Foreseeing from small pieces where a 2-RDM bound needs help: 10 electrons in 8 orbitals of the molecule FCC(Cl)=CS with its C3–Cl bond stretched to 2.40 Å

The molecule C₃H₄ClFS (SMILES FCC(Cl)=CS, with its heavy atoms numbered from the left), with its C3–Cl bond stretched from 1.74 to 2.40 Å. Bond lengths in Å: C3–C5 1.33; C5–H9 1.08. We keep 10 electrons in 8 localized RHF/6-31G* orbitals, and freeze the other 54. Filled in the mean field: 1 = σ(C5–H9), 2 = σ(C3–Cl), 3 = p(Cl), 4 = π(C3–C5), 5 = p(S). Empty: 6 = π*(C3–C5), 7 = σ*(C3–Cl), 8 = σ*(C5–H9).

H = Σ h_pq E_pq + ½ Σ (pq|rs)(E_pq E_rs − δ_qr E_ps), where E_pq = a_p†a_q + b_p†b_q, and a and b annihilate up and down electrons. Our bounds are for this finite model, defined by these rounded integrals, with h_pq = h_qp, (pq|rs) = (qp|rs) = (rs|pq) and all others zero. Repulsion integrals under 8 were replaced by their mean field. All energies are in millihartree.
h11 = −3390, h22 = −2967, h33 = −2626, h44 = −3022, h55 = −2304, h66 = −2761, h77 = −2766, h88 = −2435, h12 = −2, h14 = −2, h15 = 8, h17 = 17, h18 = −225, h24 = −6, h25 = 3, h27 = −124, h28 = 6, h34 = −19, h35 = 5, h36 = −27, h45 = −94, h46 = 100, h56 = 176, h67 = −9, h68 = −3, h78 = −47
(11|11) = 700, (11|22) = 208, (11|33) = 160, (11|44) = 365, (11|55) = 242, (11|66) = 412, (11|77) = 254, (11|88) = 645, (22|22) = 462, (22|33) = 397, (22|44) = 276, (22|55) = 136, (22|66) = 265, (22|77) = 413, (22|88) = 203, (33|33) = 521, (33|44) = 185, (33|55) = 108, (33|66) = 179, (33|77) = 306, (33|88) = 158, (44|44) = 470, (44|55) = 225, (44|66) = 463, (44|77) = 387, (44|88) = 356, (55|55) = 454, (55|66) = 251, (55|77) = 167, (55|88) = 235, (66|66) = 489, (66|77) = 374, (66|88) = 400, (77|77) = 513, (77|88) = 248, (88|88) = 650
(14|14) = 15, (16|16) = 26, (18|18) = 156, (23|23) = 23, (27|27) = 123, (37|37) = 10, (46|46) = 134, (47|47) = 14, (48|48) = 10, (56|56) = 22, (67|67) = 15, (68|68) = 19
(11|12) = −19, (11|17) = −41, (11|18) = 10, (11|27) = 46, (11|28) = 12, (11|36) = 12, (11|45) = 22, (11|46) = −109, (11|56) = −35, (11|78) = −16, (22|17) = 12, (22|18) = 12, (22|27) = −28, (22|28) = −10, (22|45) = −11, (22|46) = 56, (22|56) = −26, (33|27) = −102, (33|28) = −10, (33|36) = −18, (33|46) = 24, (33|56) = −15, (44|18) = 71, (44|27) = 100, (44|36) = 11, (44|46) = 19, (44|56) = −48, (44|78) = −11, (55|18) = 29, (55|27) = 29, (55|45) = 10, (55|46) = −40, (55|56) = 46, (66|18) = 90, (66|27) = 96, (66|36) = 13, (66|46) = −16, (66|56) = −47, (66|78) = −16, (77|12) = 12, (77|17) = 21, (77|18) = 33, (77|27) = 87, (77|45) = −18, (77|46) = 97, (77|56) = −41, (88|12) = −16, (88|17) = −35, (88|18) = −18, (88|27) = 43, (88|28) = 14, (88|36) = 11, (88|45) = 22, (88|46) = −104, (88|56) = −34, (88|78) = −14
(12|46) = 8, (14|16) = −19, (14|48) = 10, (14|68) = −14, (16|48) = −14, (16|68) = 20, (17|46) = 20, (18|27) = 14, (18|46) = −36, (18|56) = −11, (18|78) = −15, (23|37) = −14, (24|47) = 9, (24|67) = 9, (26|47) = 8, (26|67) = 9, (27|36) = 9, (27|46) = 38, (27|56) = −13, (45|46) = −27, (47|67) = 13, (48|68) = −13

We want to raise a lower bound on the energy E of the lowest singlet. In a large molecule, trying every condition would be too slow. Can small pieces of it, as in the method of increments, tell us which to add? The variational 2-RDM (two-electron reduced density matrix) lower bound, or bootstrap, is a semidefinite program. Its unknowns are the one- and two-body moments (expectation values), and it minimizes ⟨H⟩ under conditions that the true state meets. The moments that it finds, the minimizer, need not be those of any state. They can be taken real, and averaged over spin rotations. We start with the sum rules ⟨N⟩ = 10, ⟨E_pq N⟩ = 10⟨E_pq⟩ and ⟨S²⟩ = 0, and with ⟨O†O⟩ ≥ 0 for every O that removes two electrons (the P condition), adds two (Q) or moves one (G). At each step we try several further conditions, and keep the cheapest that gains at least nine tenths as much as the best.

For orbital 1, say, α1 = a1†a1, β1 = b1†b1, α1′ = 1 − α1, n1 = E11, m1 = 2 − n1, S1 is its spin, and s1 projects on single occupation. A configuration lists the number of electrons in each orbital. The upper bound comes from a truncated configuration-interaction (CI) trial state, here multireference CISD (up to two electrons moved from 22222000 or 22202200), at −16945.681. Its main configurations, with their weights rounded down, are 22222000 92.6%, 22202200 3.0%, 20222020 2.0%, 02222002 0.67%, 21212110 0.43%, 21222010 0.38%. We build several such states with the help of full CI, which is affordable here, and pick one with a small error. Full CI also guides the search, by showing how much is left to gain. Numbers are computed in floating point unless they are called proved. Proved bounds are rounded outwards. Unproved energies and gains can be off by 1 in their last digit, as we round them so that they add up. Working uses the printed numbers, an expectation value given without working uses the unrounded moments, and a 0 may be a small number rounded.

We group each empty orbital with the filled one with which it has the largest exchange integral (pq|pq), which gives {1,8}, {2,7}, {3}, {4,6} and {5}. A piece is a few of these groups, with the other orbitals frozen at their mean-field occupations. P, Q and G are exact for two electrons or two holes, so the error starts with pairs of groups. We compare them with the lowest singlet of each such piece that has two to four empty orbitals.
piece | filled orbitals | largest integral that excites both | gap
{1,2,7,8} | σ(C5–H9) and σ(C3–Cl) | (18|27) = 14 | 0.075
{1,4,6,8} | σ(C5–H9) and π(C3–C5) | (18|46) = −36 | 1.631
{2,4,6,7} | σ(C3–Cl) and π(C3–C5) | (27|46) = 38 | 1.994
If these errors simply added, the whole bound's would be 3.700.

Step 1. P, Q and G give −16953.526, which leaves a gap of 7.845. We show a few of the moments, rounded, in units of 10⁻⁴. We mostly pick ones that differ a lot from the trial state's, or that a test below depends on.
moment | meaning | trial state | minimizer
m1m4 | holes in σ(C5–H9) times holes in π(C3–C5) | 36 | 195
m1n8 | holes in σ(C5–H9) times electrons in σ*(C5–H9) | 303 | 410
m2n7 | holes in σ(C3–Cl) times electrons in σ*(C3–Cl) | 962 | 1201
m4n7 | holes in π(C3–C5) times electrons in σ*(C3–Cl) | 101 | 353
n6n7 | electrons in π*(C3–C5) times electrons in σ*(C3–Cl) | 99 | 322
n7n8 | electrons in σ*(C3–Cl) times electrons in σ*(C5–H9) | 6 | 215
E81² | a pair from σ(C5–H9) to σ*(C5–H9) | −1637 | −1890
Against the trial state, the minimizer changes the terms of H that move no electrons by +12.69. Among the others, it saves most on moving a pair from σ(C5–H9) to σ*(C5–H9) (−3.94), then a pair from σ(C3–Cl) to σ*(C3–Cl) (−3.71), then two electrons from σ(C5–H9) and π(C3–C5) to π*(C3–C5) and σ*(C3–Cl) (−2.87).
With K = n6 + n7 + n8 electrons excited, ⟨K(K − 1)⟩/⟨K⟩ would be 1 for double excitations alone. It is 1.04 in the trial state and 1.65 in the minimizer, whose excitations come in larger bunches.

To find the numbered tests, we scan thousands of simple inequalities at the minimizer, and pick a few that it breaks, favouring short ones with a large estimated gain.

(1) X = β4′ + α8 + β8 − α1′ − β1′ takes integer values, so X(X − 1) ≥ 0.
⟨½X(X − 1)⟩ = ⟨α1′ + β1′ + α1′β1′ − α1′β4′ − β1′β4′ − α1′α8 − β1′α8 − α1′β8 − β1′β8 + β4′α8 + β4′β8 + α8β8⟩ = 108 + 108 + 101 − 53 − 45 − 105 − 100 − 100 − 105 + 35 + 29 + 101 = −26, which is impossible. The trial state gives 11.3.

Erdahl's T2 condition is ⟨O†O + OO†⟩ ≥ 0 for any sum O of products of a creator followed by two annihilators. The three-body terms cancel.
(2) This tests the amplitude for moving two electrons from σ(C3–Cl) and π*(C3–C5) to π(C3–C5) and σ*(C3–Cl) with the T2 operators u = a6†a2a7, v = b2†a2b4 and w = b4†a2b2, writing (u,v) for ⟨u†v + vu†⟩.
(u,u) = ⟨α2α6′α7 + α2′α6α7′⟩ = ⟨α7 + α2′α6 − α2′α7 − α6α7⟩ = 333 + 50 − 320 − 70 = −7, which is already impossible
(v,v) = ⟨α2β2′β4 + α2′β2β4′⟩ = ⟨β2′ − α2′β2′ + α2′β4′ − β2′β4′⟩ = 323 − 271 + 81 − 53 = 80
(w,w) = ⟨α2β2β4′ + α2′β2′β4⟩ = ⟨β4′ + α2′β2′ − α2′β4′ − β2′β4′⟩ = 405 + 271 − 81 − 53 = 542
(u,v) = ⟨a7†b2†b4a6⟩ = −19
(u,w) = ⟨a7†b4†b2a6⟩ = −137
(v,w) = 0
For O = 4u + v + w, (O,O) = 16(−7) + 80 + 542 + 8(−19) + 8(−137) + 2(0) = −738, which is impossible. The trial state gives 221.

T1 is like T2, but for products of three annihilators. Braces limit O to some orbitals. Doublet or quartet limits O to that spin. We can ask that a few orbitals have a positive reduced density matrix, with only the electron numbers and spins that the other orbitals can complete. Its higher moments are new unknowns, shared with any other condition on those orbitals.
A condition's cost is its number of Lagrange multipliers: one for an equation or inequality, and r(r + 1)/2 for each spin block with r rows, which makes 6304 for P, Q and G. Its gain is the rise in the bound when we add it and solve again. Its gain in its piece is defined in the same way, for the piece made of its own orbitals, with the conditions kept so far that lie there.
condition | cost | gain in its piece | gain
T1 on {1,2,7,8} | 220 | 0.063 | 0.695
T1 on {1,4,6,8} | 220 | 1.597 | 1.105
T1 on {2,4,6,7} | 220 | 1.824 | 1.164
quartet T2 on {2,4,6,7} | 300 | 1.824 | 1.328
density matrix of {1,2,7,8} | 902 | 0.075 | 1.758
density matrix of {1,4,6,8} | 902 | 1.631 | 1.738
We keep the density matrix of {1,2,7,8}, and the gap falls to 6.087.

Step 2.
moment | meaning | trial state | minimizer
m2n7 | holes in σ(C3–Cl) times electrons in σ*(C3–Cl) | 962 | 1171
m4n7 | holes in π(C3–C5) times electrons in σ*(C3–Cl) | 101 | 316
n6n7 | electrons in π*(C3–C5) times electrons in σ*(C3–Cl) | 99 | 318
S4·S7 | spin correlation of π(C3–C5) and σ*(C3–Cl) | 9 | 30
E72² | a pair from σ(C3–Cl) to σ*(C3–Cl) | −2872 | −3119
⟨K(K − 1)⟩/⟨K⟩ is 1.45, against 1.04 in the trial state.

The negative eigenvalues of the whole T1 matrix, over spin orbitals, add up to −1162 in those units, with most weight on products of the orbitals 247 (18%), 168 (17%), 467 (11%) and 246 (7%). Those of T2 add up to −6002, led by 6†27 (5%), 4†46 (4%), 6†46 (4%) and 4†18 (4%).

(3) This tests the amplitude for moving two electrons from σ(C3–Cl) and π*(C3–C5) to π(C3–C5) and σ*(C3–Cl) with the T2 operators u = b6†a2a7, v = b6†a4a6 and w = b7†a2a6.
(u,u) = ⟨α2β6′α7 + α2′β6α7′⟩ = ⟨α7 + α2′β6 − α2′α7 − β6α7⟩ = 332 + 58 − 314 − 90 = −14, which is already impossible
(v,v) = ⟨α4α6β6′ + α4′α6′β6⟩ = ⟨α6 − α4′α6 + α4′β6 − α6β6⟩ = 406 − 391 + 363 − 369 = 9
(w,w) = ⟨α2α6β7′ + α2′α6′β7⟩ = ⟨α6 − α2′α6 + α2′β7 − α6β7⟩ = 406 − 42 + 272 − 90 = 546
(u,v) = ⟨a2†a7†a6a4⟩ = −1
(u,w) = ⟨−a7†b7†b6a6⟩ = −50
(v,w) = ⟨−a4†b7†b6a2⟩ = 117
For O = 3u − 3v + w, (O,O) = 9(−14) + 9(9) + 546 − 18(−1) + 6(−50) − 6(117) = −483, which is impossible. The trial state gives 243.

(4) The spin of σ*(C3–Cl) can couple to π(C3–C5) only while that holds one electron, and S4·S7 is −¾ in a singlet and ¼ in a triplet. So S4·S7 ≤ ¼ s4.
⟨¼ s4 − S4·S7⟩ = ¼(73) − 30 = −11.75, which is impossible. The trial state gives 11.

T2′ extends T2 by letting each of its two squares add its own single annihilators, on any of the same orbitals, to O.
condition | cost | gain in its piece | gain
quartet T2 on {1,4,6,8} | 300 | 1.597 | 0.910
T1 on {2,3,4,6,7} | 875 | 1.718 | 0.923
density matrix of {1,4,6,8} | 902 | 1.631 | 1.611
density matrix of {2,4,6,7} | 902 | 1.994 | 1.338
quartet T2 on {2,3,4,6,7} | 1275 | 1.740 | 1.003
T2′ on {1,2,7,8} | 2928 | 0.000 | 0.000
T2′ on {2,4,6,7} | 2928 | 1.957 | 1.134
We keep the density matrix of {1,4,6,8}, and the gap falls to 4.476.

Step 3.
moment | meaning | trial state | minimizer
m2m4 | holes in σ(C3–Cl) times holes in π(C3–C5) | 83 | 255
m4n6 | holes in π(C3–C5) times electrons in π*(C3–C5) | 1362 | 1482
m4n7 | holes in π(C3–C5) times electrons in σ*(C3–Cl) | 101 | 305
n6n7 | electrons in π*(C3–C5) times electrons in σ*(C3–Cl) | 99 | 310
E72² | a pair from σ(C3–Cl) to σ*(C3–Cl) | −2872 | −3149
⟨K(K − 1)⟩/⟨K⟩ is 1.36, against 1.04 in the trial state.

(5) This tests the amplitude for moving two electrons from σ(C3–Cl) and π*(C3–C5) to π(C3–C5) and σ*(C3–Cl) with the T2 operators u = a2†a4a6, v = b6†a6b7 and w = b7†a6b6.
(u,u) = ⟨α2′α4α6 + α2α4′α6′⟩ = ⟨α4′ − α2′α4′ + α2′α6 − α4′α6⟩ = 390 − 52 + 56 − 385 = 9
(v,v) = ⟨α6β6′β7 + α6′β6β7′⟩ = ⟨β6 − α6β6 + α6β7 − β6β7⟩ = 402 − 355 + 87 − 69 = 65
(w,w) = ⟨α6β6β7′ + α6′β6′β7⟩ = ⟨β7 + α6β6 − α6β7 − β6β7⟩ = 336 + 355 − 87 − 69 = 535
(u,v) = ⟨−a2†b7†b6a4⟩ = 18
(u,w) = ⟨−a4†b7†b6a2⟩ = 128
(v,w) = 0
For O = 5u − v − w, (O,O) = 25(9) + 65 + 535 − 10(18) − 10(128) + 2(0) = −635, which is impossible. The trial state gives 260.

From here on, if no candidate gains much, we also try T2′ on one or two pieces of three groups, which we pick by an estimate on the whole molecule.
condition | cost | gain in its piece | gain
T1 on {2,4,6,7} | 220 | 1.824 | 0.972
density matrix of {2,4,6,7} | 902 | 1.994 | 1.466
quartet T2 on {2,3,4,6,7} | 1275 | 1.740 | 0.993
T2′ on {1,2,7,8} | 2928 | 0.000 | 0.000
T2′ on {1,4,6,8} | 2928 | 0.000 | 0.000
quartet T2 on {1,2,4,6,7,8} | 4095 | 1.425 | 1.419
We keep the density matrix of {2,4,6,7}, and the gap falls to 3.010.

At one of the three steps, a condition with the largest gain in its piece also gained most in the whole. These three additions cost 2706. Leaving out each addition in turn would lose 1.612, 1.739 and 1.466. For comparison, P, Q and G would leave 3.044 with all of T1 at a cost of 15792, or 1.626 with all of T2′ at a cost of 164856.

For the conditions that we kept, the Lagrange multipliers write H as a constant plus terms with nonnegative expectation values (a sum-of-squares certificate, too long to print). Rounding them and the trial state, checking in exact arithmetic and rounding the result outwards proves −16948.692 ≤ E ≤ −16945.680.
Evaluating the certificate in the trial state shows where the remaining gap is, rounded so as to add up: 0.055 in P, 0.207 in Q, 1.862 in G, 0.370 in the density matrix of {1,2,7,8}, 0.293 in the density matrix of {1,4,6,8} and 0.223 in the density matrix of {2,4,6,7}. Full CI gives −16947.128, so 1.447 of the gap is the trial state's own error.